Boundary terms in a cluster bound for the attractive Hubbard model on the zigzag ladder at n = 1

Spin-½ electrons move on an infinite one-dimensional lattice. The bonds are of two types:
  α (first neighbours): j–(j+1), with t = 1
  β (second neighbours): j–(j+2), with t = 0.5
Each site has four bonds.

  H = −Σ_bonds t T_ij + Σ_sites U d_i,

with T_ij = Σ_σ (c†_iσ c_jσ + h.c.), n_i = n_i↑ + n_i↓ and d_i = n_i↑ n_i↓. Here U = −2. There is n = 1 electron per site, and e is the ground-state energy per site.

Take 6 consecutive sites, numbered 1 to 6. Which equalities between the means of equivalent operators raise its lower bound on e most, once the weights of H's own terms are optimized?

Bounds are rounded outwards (lower ones down, upper ones up). Gaps and percentages come from the printed numbers.

Averaging a ground state over the lattice's symmetries keeps its energy and gives equivalent terms equal means. So if a cluster operator h has the same total coefficient, for each type of term, as one cell of H − μ Σ n_i, then e − μ = ⟨h⟩, which is at least the lowest level λ of h over all sectors of particle number and Sᶻ. Each bound has its own best μ, and a cluster's means refer to a mixture of the lowest states of h with the right density. The cluster has the bonds α 12 23 34 45 56, β 13 24 35 46. Equal weights give
  h = −0.2(T_12 + T_23 + T_34 + T_45 + T_56) − 0.125(T_13 + T_24 + T_35 + T_46) − (1/3)(d_1 + d_2 + d_3 + d_4 + d_5 + d_6) − μ[(1/6)(n_1 + n_2 + n_3 + n_4 + n_5 + n_6)],
and e ≥ −2.0447 at μ ≈ −0.66. The largest sector has 400 states. Some of the means that should agree are (uncertified)
  d_1 0.595, d_2 0.168, d_3 0.244;
  T_12 1.321, T_23 1.078, T_34 1.312;
  T_13 0.175, T_24 0.431;
  n_1 1.453, n_2 0.685, n_3 0.862.
The optimized weights, at μ = −0.23, round to
  h = −0.17(T_12 + T_56)/2 − 0.49(T_23 + T_45)/2 − 0.34 T_34 − 0.2(T_13 + T_46)/2 − 0.3(T_24 + T_35)/2 + 0.04(d_1 + d_6)/2 − 0.7(d_2 + d_5)/2 − 1.34(d_3 + d_4)/2 − 0.05(n_1 + n_6)/2 + 0.08(n_2 + n_5)/2 + 0.2(n_3 + n_4)/2.
With 0, 1, 2, … electrons the lowest levels are about 0.00, −0.55, −1.31, −1.47, −1.689, −1.694, −1.694, −1.693, −1.688, −1.656, −1.64, −1.58, −1.54. The proved minimum gives e ≥ −1.6944 − 0.23 = −1.9244. A separate certificate, not shown, has less rounded coefficients, and its own minimum over all particle numbers gives −1.9241.

Upper bounds come from trial states. Uncorrelated sites, filled at random so as to minimize just the on-site terms, have energy −1. A BCS state (on-site pair amplitudes up to 0.26) gives e ≤ −1.8194. Matrix-product states of bond dimension 16, 40 and 100 give e ≤ −1.8539, −1.8609 and −1.8619. A gap is the distance from a lower bound to −1.8619, relative to the energy −1 + 1.8619 = 0.8619 gained over the uncorrelated sites.

If operators F and G are equivalent in the lattice, a multiple of F − G may be added to h, and the best one forces ⟨F⟩ = ⟨G⟩. Below, operators are averaged over the permutations generated by (1 6)(2 5)(3 4). We write X_ij = Σ_σ (c†_iσ c_jσ + h.c.) n_i,−σ and R_kij = c†_k↑ c†_k↓ (c_i↓ c_j↑ + c_j↓ c_i↑) + h.c. For the five types of operator whose means disagree most, among simple ones on up to three orbitals, imposing just the most violated relation gives
  R_312 − R_123, with mean 0.193: e ≥ −1.9165;
  R_256 − R_145, with mean 0.169: e ≥ −1.9176;
  n_3 T_14 − n_3 T_25, with mean 0.154: e ≥ −1.9225;
  n_1 T_23 − n_3 T_12, with mean 0.143: e ≥ −1.9207;
  n_2 n_3 n_4 − n_1 n_2 n_3, with mean 0.134: e ≥ −1.9226.
Each step below makes such trials and keeps the best, reoptimizing all coefficients.
step | F | G | ⟨F⟩, ⟨G⟩ before | both after | lower bound | its rise as a share of the starting gap
1 | R_312 | R_123 | 0.082, −0.111 | 0.035 | −1.9165 | 12%
2 | R_256 | R_145 | 0.027, −0.082 | −0.020 | −1.9145 | 3.2%
3 | X_12 | X_23 | 0.550, 0.512 | 0.521 | −1.9136 | 1.4%
4 | T_14 | T_25 | −0.576, −0.640 | −0.604 | −1.9131 | 0.8%
5 | X_21 | X_23 | 0.543, 0.525 | 0.537 | −1.9126 | 0.8%
6 | R_124 | R_346 | −0.201, −0.224 | −0.213 | −1.9124 | 0.3%
7 | n_3 T_26 | n_2 T_15 | 0.147, 0.129 | 0.144 | −1.9123 | 0.2%
8 | R_356 | R_245 | −0.064, −0.078 | −0.072 | −1.9122 | 0.2%
9 | n_3 T_14 | n_2 T_14 | −0.669, −0.691 | −0.682 | −1.9121 | 0.2%
10 | X_25 | X_14 | −0.344, −0.355 | −0.345 | −1.9120 | 0.2%
11 | n_3 T_56 | n_2 T_45 | 1.201, 1.186 | 1.196 | −1.9119 | 0.2%
12 | n_3 T_46 | n_1 T_24 | 0.449, 0.439 | 0.447 | −1.9119 | 0%

At step 2 the largest mismatch, 0.112 between n_2 T_36 and n_1 T_25, would have gained 0.0008, against 0.0020 for the one kept.

Optimizing the weights of H's terms imposes 7 relations and gives −1.9241. Whole families, with S_i the spin at i, P_ij = c†_i↑ c†_i↓ c_j↓ c_j↑ + h.c., Y_ij = Σ_σ (c†_iσ c_jσ + h.c.)(n_i,−σ − n_j,−σ)² and S_ij = ½ c†_i σ c_j + h.c. (σ being the Pauli matrices), add to that:
family | more relations | lower bound | share of that gap closed
+ R_kij | 14 | −1.9135 | 17%
+ X_ij | 10 | −1.9138 | 17%
+ n_k T_ij | 14 | −1.9176 | 10%
+ d_k T_ij | 14 | −1.9184 | 9.2%
+ n_i d_j | 10 | −1.9185 | 9.0%
+ S_k·S_ij | 14 | −1.9193 | 7.7%
+ P_ij | 4 | −1.9208 | 5.3%
+ d_i d_j | 4 | −1.9208 | 5.3%
+ n_k S_i·S_j | 14 | −1.9214 | 4.3%
+ n_k n_i n_j | 4 | −1.9217 | 3.9%
+ n_i n_j | 4 | −1.9217 | 3.9%
+ d_k S_i·S_j | 14 | −1.9218 | 3.7%
+ Y_ij | 4 | −1.9225 | 2.6%
+ T_ij | 1 | −1.9232 | 1.4%
+ S_i·S_j | 4 | −1.9239 | 0.3%
+ the families on up to two orbitals together | 41 | −1.9125 | 19%
+ the families on up to three orbitals together | 129 | −1.9104 | 22%
The first eight families' largest mismatches at the optimized weights are R_312 0.082 against R_123 −0.111; X_21 0.589 against X_23 0.502; n_3 T_14 −0.513 against n_3 T_25 −0.667; d_3 T_14 −0.152 against d_3 T_25 −0.225; n_3 d_2 0.237 against n_1 d_2 0.172; S_2·S_15 0.108 against S_3·S_26 0.074; P_13 0.175 against P_24 0.118; d_2 d_3 0.086 against d_1 d_2 0.056.
The last row took 9 s from a warm start, and the twelve chosen relations reach 89% of its gain over their starting point.

The gap 0.0485 of the best bound splits among the terms of H by the difference of their uncertified means:
term | coefficient per site | mean in the bound | in the best trial state | part of the gap
d_i | −2 | 0.3277 | 0.3398 | −0.024
T_ij on α bonds | −1 | 1.1552 | 1.1037 | 0.052
T_ij on β bonds | −0.5 | 0.1995 | 0.1574 | 0.021

Result: −1.9104 ≤ e ≤ −1.8619, a gap of 5.6%. The lower bound comes from adding the families on up to three orbitals together, by a separate certificate that is not shown. The best mean-field energy found, −1.8194, is too high by 0.0425 to 0.0910.